Ground-state energy in 12 dimensions of matter with the Riesz repulsion 1/r¹³

Identical classical particles lie in 12 dimensions at mean density 1, with the pair energy v(r) = 1/r¹³. Bound e₀, the infimum of the energy per particle e over all periodic configurations, with any cell and any number of particles in it.

Bounds are rounded outwards (lower ones down, upper ones up). Gaps come from the printed bounds.

The potential is a mixture of Gaussians, v = ∫ exp(−τr²) dμ with dμ = τ^(11/2) dτ/Γ(13/2). Each is positive and has a positive transform, so it contributes at least the larger of 0 and [(π/τ)⁶ − 1]/2. So split v at τ = π into the narrow part s = Γ(13/2, πr²)/(Γ(13/2) r¹³) and the wide part w, with ŵ(k) = ∫₀^π (π/τ)⁶ exp(−π²k²/τ) dμ. Poisson summation gives
e = b + ½ Σ n s(r) + ½ Σ m ŵ(k),
where n is the mean number of partners at distance r, m ≥ 0 is the Bragg intensity at |k| > 0 (1 for each reciprocal vector of a lattice), and transforms use exp(−2πik·x). Both sums are nonnegative, as in Onsager's argument, so e₀ ≥ b = [ŵ(0) − w(0)]/2 ≈ (11.83817 − 0.91063)/2, which rounds down to 5.46377.

Crystals, with both sums taken over all shells and their tails bounded:
crystal | first two r (n) | ½ Σ n s | first two k (m) | ½ Σ m ŵ | e, at most
Coxeter–Todd | 1.52 (756), 1.861 (4032) | 0.596 | 1.52 (756), 1.861 (4032) | 0.204 | 6.264
D₁₂⁺ | 1.414 (264), 1.732 (2048) | 0.8183 | 1.414 (264), 1.732 (2048) | 0.2433 | 6.526
D₁₂ | 1.335 (264), 1.888 (7944) | 1.889 | 1.059 (24), 1.498 (264) | 0.555 | 7.908
D₁₂* | 1.059 (24), 1.498 (264) | 5.425 | 1.335 (264), 1.888 (7944) | 0.444 | 11.333
ℤ¹² | 1 (24), 1.414 (264) | 12.027 | 1 (24), 1.414 (264) | 0.936 | 18.427

The sums can't both be small. For any radial Schwartz function g, Σ n g(r) − Σ m ĝ(k) = ĝ(0) − g(0), so g ≤ s and ĝ ≥ −ŵ give Cohn and Kumar's bound e₀ ≥ b + [ĝ(0) − g(0)]/2. One shell, the same in r and k, satisfies this identity for every cubic in x = πr² times e⁻ˣ if x² − 12x + 28 = 0 and n = m = eˣ/((1/3)x − 1). The larger root is x = 8.828, so r = 1.6764 and n = 3513. A cubic can thus gain at most (3513/2)(0.0002071 + 8.499×10⁻⁵), which rounds up to 0.514. With x = πr² and y = πk², the transform takes x, x², x³ times e⁻ˣ to 6 − y, 42 − 14y + y², 336 − 168y + 24y² − y³ times e⁻ʸ. So
g = (0.0797 + 0.0597x + 0.0682x² − 0.00656x³) e⁻ˣ has
ĝ = (1.09814 + 0.08758y − 0.08924y² + 0.00656y³) e⁻ʸ.
Interval arithmetic proves both inequalities for this pair, which gains 0.50922: e₀ ≥ 5.97.

Optimized polynomials, verified in the same way. Gaps are relative to the upper bound. The shells (uncertified) are the first with a weight over 0.001 in the relaxed optimum, the cheapest n, m ≥ 0 that obey Poisson's formula to that degree. No configuration need have them.
degree | r (n) | k (m) | lower bound | gap | seconds
3 | 1.676 (3513) | 1.676 (3513) | 5.976 | 4.6% | 0.05
7 | 1.611 (1930), 2.229 (6.98×10⁴) | 1.611 (1930), 2.229 (6.98×10⁴) | 6.096 | 2.7% | 0.08
11 | 1.595 (1646), 2.153 (3.92×10⁴) | 1.595 (1646), 2.153 (3.92×10⁴) | 6.126 | 2.2% | 0.09
19 | 1.589 (1551), 2.123 (3.07×10⁴) | 1.589 (1551), 2.123 (3.07×10⁴) | 6.138 | 2.0% | 0.1
31 | 1.588 (1540), 2.119 (2.97×10⁴) | 1.588 (1540), 2.119 (2.97×10⁴) | 6.139 | 2.0% | 0.2
So 6.139 ≤ e₀ ≤ 6.264.

On the Coxeter–Todd crystal, the slack n (s − g)/2 or m (ŵ + ĝ)/2 of the last g is shared as 25.4% at r = 1.52, 29.5% at r = 1.861, 0.4% at r = 2.149, 14.8% at k = 1.52, 23.6% at k = 1.861, 0.3% at k = 2.149 and 6.0% farther out.